Certifying the spin gap of benzophenone in the Hubbard model

The molecule is C₁₃H₁₀O, with the SMILES O=C(c1ccccc1)c1ccccc1. Its 14 heavy atoms, numbered in that order, have one π orbital each, and the 15 bonds are 1–2–…–8, 9–10–11–12–13–14, 2–9, 3–8 and 9–14. The Hamiltonian is H = −t Σ hᵢⱼ + Σ εᵢnᵢ + U Σ nᵢ↑nᵢ↓, where hᵢⱼ = Σσ (c†ᵢσ cⱼσ + h.c.) hops along a bond. Here t = 1 and U = 2, so energies are in units of t. The site energy εᵢ is −1 on oxygen 1, and 0 elsewhere.

For 14 π electrons in this finite lattice model, E(M) is the lowest energy with Sᶻ = M, that is, with total spin at least M. Is the ground state a singlet, and by what margin?

Bounds are rounded outwards (lower ones down, upper ones up). Gaps and percentages come from the rounded numbers.

The Hückel levels are −2.375, −2, −1.689, −1 (four times), 0.294, 1 (three times), 1.487, 2 and 2.283, so 14 free electrons close a shell below a gap of 1.294.

Free electrons have −20.13 at M = 0 and −18.83 at M = 1. With the interaction, matrix-product states of bond dimension 200 give E(0) ≤ −13.918 and E(1) ≤ −13.042.

The trial states suggest Δ = E(1) − E(0) ≈ 0.876, but a positive lower bound on Δ needs a lower bound on E(1) above −13.918. We minimize ⟨H⟩ over moments for which ⟨A†B⟩ is a positive semidefinite matrix, and verify the dual solution in interval arithmetic. The sector enters as ⟨A†Z⟩ = 0 for Z = Σnᵢ − 14 and, for M = 1, the total Sᶻ − 1. Moments are averaged over the eight permutations of the atoms that preserve H. Rung 0 draws A and B from 1, cᵢσ, nᵢ, nᵢ↑nᵢ↓, cᵢ↑cᵢ↓ and the spins Sᵢ, and each later rung adds a family, all together with adjoints, spin-rotated images and i ↔ j.

rung | added | moments | seconds | E(0) ≥ | E(1) ≥ | Δ ≥ | Δ ≤
0 | – | 202 and 364 | 0.5 | −19.815 | −18.686 | −4.768 | 6.773
1 | nᵢ↓cᵢ↑ on the 14 atoms | 280 and 520 | 0.7 | −14.389 | −13.831 | 0.087 | 1.347
2 | Sᶻᵢcⱼ↑ + S⁻ᵢcⱼ↓ on the 15 bonds | 541 and 1057 | 2.6 | −14.133 | −13.402 | 0.516 | 1.091
3 | Sᶻᵢcₖ↑ + S⁻ᵢcₖ↓ on the 19 pairs i, k two bonds apart | 1070 and 2210 | 16 | −14.060 | −13.329 | 0.589 | 1.018
4 | c†ⱼ↓cᵢ↑cᵢ↓ on the 15 bonds | 1625 and 3360 | 40 | −14.052 | −13.304 | 0.614 | 1.010
5 | c†ᵢσ cⱼσ′ and cᵢσ cⱼσ′ on the 15 bonds | 1862 and 4000 | 57 | −14.027 | −13.269 | 0.649 | 0.985

Rung 1 is the first to prove Δ > 0, and the last bracket is 38% as wide as the expected gap. So the ground state is a singlet, and these bounds put every other spin at least 0.649 higher. The differences of each rung's two lower bounds, 0.558, 0.731, 0.731, 0.748 and 0.758 from rung 1 on, are only estimates. At rung 2, a rotation-invariant mixture with only ⟨S²⟩ ≥ 2 has 541 moments and gives E(1) ≥ −14.133, a loss of 0.731.

Some uncertified moments at rung 5, beside the symmetry-averaged trial states', are:

moment | M = 0, optimum | M = 0, trial | M = 1, optimum | M = 1, trial
⟨Sᶻ₁⟩ | 0.000 | 0.000 | 0.331 | 0.402
⟨Sᶻ₂⟩ | 0.000 | 0.000 | 0.102 | 0.144
⟨Sᶻ₃⟩ | 0.000 | 0.000 | 0.037 | 0.021
⟨Sᶻ₄⟩ | 0.000 | 0.000 | 0.072 | 0.074
⟨Sᶻ₅⟩ | 0.000 | 0.000 | 0.007 | −0.018
⟨Sᶻ₆⟩ | 0.000 | 0.000 | 0.089 | 0.095
⟨h₁₂⟩ | 1.491 | 1.524 | 0.861 | 0.671
⟨h₂₃⟩ | 0.766 | 0.740 | 0.972 | 1.006
⟨h₃₄⟩ | 1.160 | 1.173 | 1.010 | 1.008
⟨h₄₅⟩ | 1.276 | 1.283 | 1.284 | 1.329
⟨h₅₆⟩ | 1.240 | 1.250 | 1.158 | 1.175

For other values of U the first rungs give these lower bounds on Δ.

U | E(0) ≤ | E(1) ≤ | difference | rung 1 | rung 2 | rung 3
1 | −16.768 | −15.687 | 1.081 | 0.736 | 0.923 | 0.955
4 | −9.776 | −9.229 | 0.547 | −0.814 | −0.157 | 0.049
8 | −5.912 | −5.657 | 0.255 | −1.129 | −0.484 | −0.171
16 | −3.543 | −3.420 | 0.123 | −0.756 | −0.341 | −0.093